Proving the ground-state spin of an eight-site piece of the triangular lattice as the repulsion varies

The sites, with one orbital each, lie on a triangular grid:

 1   2   3   4
       5   6   7   8

The 11 nearest-neighbour bonds are 1–2–3–4, 5–6–7–8, 2–5, 3–5, 3–6, 4–6 and 4–7. The Hamiltonian is H = −t Σ hᵢⱼ + U Σ nᵢ↑nᵢ↓, where hᵢⱼ = Σσ (c†ᵢσ cⱼσ + h.c.) hops along a bond. Here t = −1, so energies are in units of |t|.

E(S) is the finite model's lowest energy with six electrons and total spin S. Which spin is lowest at each point of 12 ≤ U ≤ 24?

Lower bounds are rounded down, intervals where the spin is proved are rounded inwards, and those that contain a crossing outwards. Percentages come from the printed intervals.

The one-electron levels are −2, −1.618, −1.236, −0.618, 0, 0.618, 1.618 and 3.236, so six free electrons close a shell below a gap of 0.618. Values on a grid prove nothing in between, but each E is a minimum of functions linear in U, and so is concave. It therefore lies above the chord through any two lower bounds, between their points, and below the straight line ⟨H(U)⟩ of any one trial state, whose slope is that state's number of doubly occupied sites. The lower bounds below come from verified Cholesky factorizations (the numbers of multiplets are 1176 for S = 0 and 1512 for S = 1; 4.0 s in all), and the lines from the lowest state at each point, rounded upwards.

U | E(0) ≥ | line above E(0) | E(1) ≥ | line above E(1) | other spins ≥
12 | −5.4779 | −6.272 + 0.0662U | −5.4008 | −6.0347 + 0.0529U | −5.1715
16 | −5.2775 | −5.8822 + 0.0379U | −5.2435 | −5.709 + 0.0291U | −5.0728
20 | −5.1565 | −5.6395 + 0.0242U | −5.1518 | −5.5117 + 0.018U | −5.0152
24 | −5.0763 | −5.4755 + 0.0167U | −5.0927 | −5.3827 + 0.0121U | −4.9784

The lines above E(0) from U = 16 and 20 meet at U ≈ 17.715, at a height of −5.2108. The nearest rival chord, under E(1), is at −5.2042 there and clears both ends too, so S = 0 on that whole interval. Between U = 20 and 24, the chord under E(1) minus the line −5.6395 + 0.0242U above E(0) goes from 0.0037 to −0.0340, which gives S = 0 from 20 up to 20.39. Between U = 24 and 20, the chord under E(0) minus the line −5.3827 + 0.0121U above E(1) goes from 0.0160 to −0.0158, which gives S = 1 from 24 down to 21.99. The points were chosen one at a time, each near the middle of a long stretch that was still open. Using every interval's chords and the lines from its two ends, they decide this much:

point added | proved | share of the range left open
12 and 24 | S = 0 on (12, 13.89); S = 1 on (23.26, 24) | 78%
20 | S = 0 on (12, 14.18) and (19.47, 20.39); S = 1 on (21.99, 24) | 57%
16 | S = 0 on (12, 20.39); S = 1 on (21.99, 24) | 13%

The singlet and the triplet cross somewhere in 20.39 ≤ U ≤ 21.99. At U = 20 their lines' slopes are 0.0242 and 0.018, so raising U favours the triplet.